Bounds on the magnetization curve of the spin-1/2 Heisenberg antiferromagnet on a bond-depleted body-centred cubic lattice, J = (1, 2/3, 3/4)

Spins 1/2 sit on an infinite body-centred cubic lattice with 1/4 of its bonds removed. Its 3D cell has four sites (A1 to A4), and A2(−1,0,1) is A2 shifted by (−1,0,1) cells. Each cell's twelve bonds form three symmetry classes:
class 1, J₁ = 1: A1–A2(−1,0,1), A1–A4, A2–A3, A3–A4(−1,0,−1) (making chains)
class 2, J₂ = 2/3: A1–A2(−1,0,0), A1–A4(0,−1,0), A2–A3(0,−1,0), A3–A4(−1,0,0) (making chains)
class 3, J₃ = 3/4: A1–A2, A1–A4(−1,−1,0), A2–A3(1,−1,0), A3–A4 (making chains)
H = Σ J Sᵢ·Sⱼ − h Σ Sᶻᵢ counts each bond once, with ħ = 1. Bound the ground-state energy per site e at every h ≥ 0, and the field h* at which all spins become polarized.

Decimal bounds and ranges are rounded outwards (lower ends down, upper ends up). Gaps and the trial energy's size come from the rounded bounds.

Let c₁, c₂, c₃ be the mean of ⟨S·S⟩ over each class, and m that of ⟨Sᶻ⟩. Then e = c₁ + (2/3)c₂ + (3/4)c₃ − hm. A piece with total spin T has Tᶻ ≤ T, so any rising line under its levels, plotted against T, is an operator inequality in Tᶻ. Averaged over the piece's symmetry copies, it holds for these means in any state. S₁, S₂, … are a piece's spins as listed, and a sum of spins shares its letter with its quantum number.

The bond A1–A2(−1,0,1) has levels −3/4, 1/4 at T = 0, 1, so c₁ ≥ max[−3/4, 2m − 3/4].
The bond A1–A2(−1,0,0) likewise gives c₂ ≥ max[−3/4, 2m − 3/4].
The bond A1–A2 likewise gives c₃ ≥ max[−3/4, 2m − 3/4].
(a) On the six-arm star {A1, A2, A4, A2(−1,0,0), A4(0,−1,0), A2(−1,0,1), A4(−1,−1,0)}, K = S₂+…+S₇ and T = S₁+K give S₁·K = (1/2)T(T+1) − (1/2)K(K+1) − 3/8. Its lowest level for each T is −1, −3/2, −2, 3/2 at T = 1/2, 3/2, 5/2, 7/2, and Tᶻ averages to 7m. So
  2c₁ + 2c₂ + 2c₃ ≥ max[−2, (49/2)m − 43/4].
(b) On the square {A1, A3, A2, A4} (opposite corners first), K = S₁+S₂, L = S₃+S₄ and T = K+L give K·L = (1/2)T(T+1) − (1/2)L(L+1) − (1/2)K(K+1). Its lowest level for each T is −2, −1, 1 at T = 0, 1, 2, and Tᶻ averages to 4m. So
  2c₁ + 2c₃ ≥ max[−2, 4m − 2, 8m − 3].

Minimizing e under these, with c₁ ≤ 1/4, c₂ ≤ 1/4, c₃ ≤ 1/4 and |m| ≤ 1/2, gives a broken line:
h | optimal c₁, c₂, c₃ | optimal m | e ≥
0 to 2/3 | −3/4, 0, −1/4 | 0 | −15/16
2/3 to 10/3 | −3/8, −3/8, −1/4 | 3/16 | −13/16 − (3/16)h
10/3 to 29/6 | −1/4, −1/4, −1/4 | 1/4 | −29/48 − (1/4)h
above 29/6 | 1/4, 1/4, 1/4 | 1/2 | 29/48 − (1/2)h
As e is concave in h, and its slope is at least −1/2, only the corners need proof, each by a positive combination of the inequalities:
  h = 0: e = (1/4)c₁ + (2/3)(c₁ + c₂ + c₃) + (1/12)(c₁ + c₃) ≥ −3/16 − 2/3 − 1/12 = −15/16
  h = 2/3: e = (1/4)(c₁ − 2m) + (2/3)(c₁ + c₂ + c₃) + (1/12)(c₁ + c₃ − 2m) ≥ −3/16 − 2/3 − 1/12 = −15/16
  h = 10/3: e = (1/4)(c₁ − 2m) + (2/3)(c₂ − 2m) + (3/4)(c₁ + c₃ − 2m) ≥ −3/16 − 1/2 − 3/4 = −23/16
  h = 29/6: e = (c₁ − 2m) + (2/3)(c₂ − 2m) + (3/4)(c₃ − 2m) ≥ −3/4 − 1/2 − 9/16 = −29/16

Trial states give upper bounds. In the cone state the spins have azimuth 0° at A1, 180° at A2, 0° at A3, 180° at A4 in every cell, and one polar angle θ. So e ≤ −(29/48) sin²θ + (29/48) cos²θ − (1/2)h cos θ, which is least at cos θ = (6/29)h, up to 1.
State 1 has A1 and A3 down and the rest up: c₁ = −1/4, c₂ = −1/4, c₃ = −1/4 and m = 0, so e ≤ −29/48.
State 2 has all spins up: c₁ = 1/4, c₂ = 1/4, c₃ = 1/4 and m = 1/2, so e ≤ 29/48 − (1/2)h.

The pieces are added one at a time below. Gaps are relative to 0.604, the size of the trial energy at h = 0. The last column is what the inequalities allow once e is at most the trial energy, before that is rounded.
h | e ≥ from bonds | with (a) | with (b) | e ≤ | gap | m over its saturated value
0 | −1.813 | −0.959 | −0.938 | −0.604 (state 1) | 55% | ≤ 0.50
1 | −1.813 | −1.014 | −1.000 | −0.655 (cone) | 57% | ≤ 0.61
2 | −1.813 | −1.223 | −1.188 | −0.811 (cone) | 62% | ≤ 0.71
3 | −1.813 | −1.431 | −1.375 | −1.069 (cone) | 51% | 0.11 to 0.82
4 | −1.813 | −1.639 | −1.605 | −1.431 (cone) | 29% | 0.29 to 0.92

Above h = 29/6 the lower bound equals the polarized state's energy, so h* ≤ 29/6 < 4.834. The cone is lower than that state up to h = 29/6. So h* = 29/6 exactly.